Bounds on the charge gap of a C₁₂H₁₂ hydrocarbon with one pentagon in the Pariser–Parr–Pople model

The molecule is C₁₂H₁₂, with the SMILES C=CC(C=C)=C1C(=C)C=CC1=C. Its 12 carbons, numbered in that order, have one π orbital each, and the 12 bonds are 1–2–3–4–5, 6–7–8, 9–10–11–12, 3–6, 6–11 and 7–9. The Hamiltonian is H = −t Σ hᵢⱼ + U Σ nᵢ↑nᵢ↓ + Σ Vᵢⱼ(nᵢ − 1)(nⱼ − 1), where hᵢⱼ = Σσ (c†ᵢσ cⱼσ + h.c.) hops along a bond. Here t = 2.4 eV and U = 11.26 eV. The geometry is idealized as flat, with bonds of 1.4 Å, regular rings, radial bonds from the rings and 120° angles in the chains; 1–2–3–6, 6–3–4–5 and 2–3–6–7 are trans. The last sum has each pair of atoms once. At r Å apart, Vᵢⱼ is Ohno's form U/√(1 + (Ur/14.4)²) rounded to 0.01 eV, which at the shortest distances gives 7.59 eV at 1.40 Å, 5.54 eV at 2.265 Å and 5.25 eV at 2.425 Å.

E(N) is the lowest energy of this finite lattice model with N π electrons and any spin. We bound Δ = E(13) + E(11) − 2E(12), the model's ionization energy less its electron affinity.

Bounds are rounded outwards (lower ones down, upper ones up). Differences and percentages come from the printed numbers.

The Hückel levels are −5.6973, −4.2088, −2.9928, −2.4000, −1.8351, −0.6363, 0.8017, 1.0681, 2.4000, 3.8026, 4.3247 and 5.3732 eV, so 12 free electrons close a shell below a gap of 1.4380 eV. Atom by atom, the frontier orbitals are (0.35, 0.09, −0.33, 0.09, 0.35, −0.27, 0.13, 0.48, −0.17, −0.17, 0.13, 0.48) at −0.6363 eV and (0.42, −0.14, −0.37, −0.14, 0.42, 0.41, 0.12, −0.36, −0.09, −0.09, 0.12, −0.36) at 0.8017 eV. The interaction alone is least for occupations such as 111111111110, 111111111111 and 211111111111, with 11, 12 and 13 electrons.

energy | N = 11 | N = 12 | N = 13 | second difference
free electrons | −34.9043 | −35.5406 | −34.7389 | 1.4380
least interaction energy | 0 | 0 | 11.26 | 11.26
best determinant found (upper bounds) | −25.838 | −23.139 | −14.385 | 6.055
Lanczos vector (upper bounds) | −27.406 | −25.153 | −15.950 | 6.950

The Lanczos vectors have spins 1/2, 0 and 1/2. To prove Δ > 0, lower bounds on E(11) and E(13) must add up to more than 2×(−25.153) = −50.306 eV. For each N we minimize ⟨H⟩ over moments for which ⟨A†B⟩ is a positive semidefinite matrix and ⟨A†(Σnᵢ − N)⟩ = 0, averaging over the symmetry (1↔5, 2↔4, 7↔11, 8↔12, 9↔10), and verify the dual solution in interval arithmetic. For N = 11 and 13 every multiplet has a member with total Sᶻ = ½, so that is fixed too. Rung 0 draws A and B from 1, cᵢσ, nᵢ, nᵢ↑nᵢ↓, cᵢ↑cᵢ↓ and the spins Sᵢ, and each later rung adds a family, all together with adjoints, spin-rotated images and i ↔ j.

rung | added | most moments | seconds | E(11) ≥ | E(12) ≥ | E(13) ≥ | Δ ≥ | Δ ≤
0 | – | 474 | 1.0 | −36.512 | −35.517 | −25.222 | −11.428 | 27.678
1 | nᵢ↓cᵢ↑ on the 12 atoms | 680 | 1.6 | −31.977 | −29.372 | −20.839 | −2.510 | 15.388
2 | c†ᵢσ cⱼσ′ and cᵢσ cⱼσ′ on the 12 bonds | 1818 | 16 | −29.373 | −26.869 | −18.166 | 2.767 | 10.382
3 | Sᶻᵢcⱼ↑ + S⁻ᵢcⱼ↓ on the 12 bonds | 2508 | 38 | −28.878 | −26.312 | −17.583 | 3.845 | 9.268
4 | nᵢcⱼ↑ on the 12 bonds | 3628 | 76 | −28.483 | −25.984 | −17.226 | 4.597 | 8.612

Rung 2 is the first to prove Δ > 0. By the last, 12 electrons are favoured over both 11 and 13 for every chemical potential between −25.153 + 28.483 = 3.330 and −17.226 + 25.153 = 7.927 eV. From rung 2 on, the interaction provably widens the free gap of 1.4380 eV. The last brackets on the three energies are 1.077, 0.831 and 1.276 eV wide, which makes that on Δ 4.015 eV wide, or 58% of the trial states' |Δ|.

Rung 3 gives these bounds when it is told less about the sector.

rung 3 with | E(11) ≥ | E(12) ≥ | E(13) ≥ | Δ ≥ | Δ ≤
no condition on Sᶻ | −29.013 | −26.312 | −17.703 | 3.590 | 9.268
only ⟨Σnᵢ⟩ = N | −29.014 | −26.312 | −17.704 | 3.588 | 9.268

These are some of the last rung's uncertified moments, with the symmetry-averaged trial states' in brackets.

moment | N = 11 | N = 12 | N = 13
⟨n₁⟩ | 0.840 (0.833) | 0.997 (0.999) | 1.155 (1.167)
⟨n₂⟩ | 1.016 (1.033) | 1.002 (1.001) | 0.995 (0.988)
⟨n₃⟩ | 0.880 (0.849) | 0.988 (0.994) | 1.087 (1.082)
⟨n₆⟩ | 0.984 (0.985) | 1.015 (1.012) | 1.066 (1.185)
⟨n₇⟩ | 0.981 (0.986) | 1.002 (1.001) | 1.028 (1.003)
⟨n₈⟩ | 0.799 (0.779) | 0.985 (0.983) | 1.150 (1.151)
⟨n₉⟩ | 0.932 (0.952) | 1.013 (1.012) | 1.096 (1.057)
Σ⟨nᵢ↑nᵢ↓⟩ | 1.718 (1.855) | 2.074 (2.116) | 2.670 (2.805)

For the plain Hubbard model on the same graph, in units of t, rung 3 gives:

model | E(11) | E(12) | E(13) | Δ ≥ | trial Δ | Δ ≤
Hubbard, U = 1t | [−12.351, −12.266] | [−12.149, −12.070] | [−11.339, −11.219] | 0.450 | 0.655 | 0.813
Hubbard, U = 2t | [−10.690, −10.447] | [−10.056, −9.846] | [−8.726, −8.426] | 0.276 | 0.819 | 1.239
Hubbard, U = 4t | [−8.493, −7.952] | [−7.139, −6.757] | [−4.556, −3.971] | 0.465 | 1.591 | 2.355